Bounds on the charge gap of a C₁₂H₁₂ hydrocarbon with one hexagon in the Pariser–Parr–Pople model

The molecule is C₁₂H₁₂, with the SMILES C=CC=C1C=CC(=CC=C)C=C1. Its 12 carbons, numbered in that order, have one π orbital each, and the 12 bonds are 1–2–…–10, 11–12, 4–12 and 7–11. The Hamiltonian is H = −t Σ hᵢⱼ + U Σ nᵢ↑nᵢ↓ + Σ Vᵢⱼ(nᵢ − 1)(nⱼ − 1), where hᵢⱼ = Σσ (c†ᵢσ cⱼσ + h.c.) hops along a bond. Here t = 2.4 eV and U = 11.26 eV. The geometry is idealized as flat, with bonds of 1.4 Å, regular rings, radial bonds from the rings and 120° angles in the chains; 1–2–3–4, 2–3–4–5, 11–7–8–9 and 7–8–9–10 are trans. The last sum has each pair of atoms once. At r Å apart, Vᵢⱼ is Ohno's form U/√(1 + (Ur/14.4)²) rounded to 0.01 eV, which at the shortest distances gives 7.59 eV at 1.40 Å, 5.25 eV at 2.425 Å and 4.68 eV at 2.80 Å.

E(N) is the lowest energy of this finite lattice model with N π electrons and any spin. We bound Δ = E(13) + E(11) − 2E(12), the model's ionization energy less its electron affinity.

Bounds are rounded outwards (lower ones down, upper ones up). Differences and percentages come from the printed numbers.

The Hückel levels are ±5.348, ±4.259, ±3.265, ±2.400 (twice) and ±0.446 eV, so 12 free electrons close a shell below a gap of 0.892 eV. Atom by atom, the frontier orbitals are (0.45, 0.08, −0.43, −0.16, 0.20, 0.20, −0.16, −0.43, 0.08, 0.45, 0.20, 0.20) at −0.446 eV and (0.45, −0.08, −0.43, 0.16, 0.20, −0.20, −0.16, 0.43, 0.08, −0.45, −0.20, 0.20) at 0.446 eV. The interaction alone is least for occupations such as 111111111110, 111111111111 and 211111111111, with 11, 12 and 13 electrons. The graph is bipartite, so particle–hole symmetry gives E(13) = E(11) + 11.26 eV.

energy | N = 11 | N = 12 | N = 13 | second difference
free electrons | −35.790 | −36.236 | −35.790 | 0.892
least interaction energy | 0 | 0 | 11.26 | 11.26
best determinant found (upper bounds) | −26.772 | −24.156 | −15.512 | 6.028
Lanczos vector (upper bounds) | −28.252 | −25.723 | −16.992 | 6.202

The Lanczos vectors have spins 1/2, 0 and 1/2. To prove Δ > 0, lower bounds on E(11) and E(13) must add up to more than 2×(−25.723) = −51.446 eV. For each N we minimize ⟨H⟩ over moments for which ⟨A†B⟩ is a positive semidefinite matrix and ⟨A†(Σnᵢ − N)⟩ = 0, averaging over the symmetry (1↔10, 2↔9, 3↔8, 4↔7, 5↔11, 6↔12), and verify the dual solution in interval arithmetic. For N = 11 and 13 every multiplet has a member with total Sᶻ = ½, so that is fixed too. Rung 0 draws A and B from 1, cᵢσ, nᵢ, nᵢ↑nᵢ↓, cᵢ↑cᵢ↓ and the spins Sᵢ, and each later rung adds a family, all together with adjoints, spin-rotated images and i ↔ j.

rung | added | most moments | seconds | E(11) ≥ | E(12) ≥ | E(13) ≥ | Δ ≥ | Δ ≤
0 | – | 468 | 1.0 | −37.795 | −36.237 | −26.535 | −12.884 | 27.230
1 | nᵢ↓cᵢ↑ on the 12 atoms | 672 | 1.7 | −33.484 | −30.680 | −22.224 | −4.262 | 16.116
2 | c†ᵢσ cⱼσ′ and cᵢσ cⱼσ′ on the 12 bonds | 1826 | 18 | −30.205 | −27.493 | −18.945 | 2.296 | 9.742
3 | Sᶻᵢcⱼ↑ + S⁻ᵢcⱼ↓ on the 12 bonds | 2526 | 31 | −29.790 | −26.969 | −18.530 | 3.126 | 8.694
4 | nᵢcⱼ↑ on the 12 bonds | 3670 | 82 | −29.384 | −26.619 | −18.124 | 3.938 | 7.994

Rung 2 is the first to prove Δ > 0. By the last, 12 electrons are favoured over both 11 and 13 for every chemical potential between −25.723 + 29.384 = 3.661 and −18.124 + 25.723 = 7.599 eV. From rung 2 on, the interaction provably widens the free gap of 0.892 eV. The last brackets on the three energies are 1.132, 0.896 and 1.132 eV wide, which makes that on Δ 4.056 eV wide, or 65% of the trial states' |Δ|.

Rung 3 gives these bounds when it is told less about the sector.

rung 3 with | E(11) ≥ | E(12) ≥ | E(13) ≥ | Δ ≥ | Δ ≤
no condition on Sᶻ | −29.935 | −26.969 | −18.675 | 2.836 | 8.694
only ⟨Σnᵢ⟩ = N | −29.935 | −26.969 | −18.675 | 2.836 | 8.694

These are some of the last rung's uncertified moments, with the symmetry-averaged trial states' in brackets.

moment | N = 11 | N = 12 | N = 13
⟨n₁⟩ | 0.811 (0.803) | 1.000 (1.000) | 1.189 (1.197)
⟨n₂⟩ | 0.986 (1.014) | 1.000 (1.000) | 1.014 (0.986)
⟨n₃⟩ | 0.849 (0.827) | 1.000 (1.000) | 1.151 (1.173)
⟨n₄⟩ | 0.973 (0.972) | 1.000 (1.000) | 1.027 (1.028)
⟨n₅⟩ | 0.936 (0.939) | 1.000 (1.000) | 1.064 (1.061)
⟨n₆⟩ | 0.945 (0.945) | 1.000 (1.000) | 1.055 (1.054)
Σ⟨nᵢ↑nᵢ↓⟩ | 1.762 (1.932) | 2.113 (2.152) | 2.762 (2.932)

For the plain Hubbard model on the same graph, in units of t, rung 3 gives:

model | E(11) | E(12) | E(13) | Δ ≥ | trial Δ | Δ ≤
Hubbard, U = 1t | [−12.713, −12.624] | [−12.451, −12.345] | [−11.713, −11.624] | 0.264 | 0.442 | 0.654
Hubbard, U = 2t | [−11.004, −10.752] | [−10.332, −10.082] | [−9.004, −8.752] | 0.156 | 0.660 | 1.160
Hubbard, U = 4t | [−8.707, −8.124] | [−7.340, −6.898] | [−4.707, −4.124] | 0.382 | 1.548 | 2.432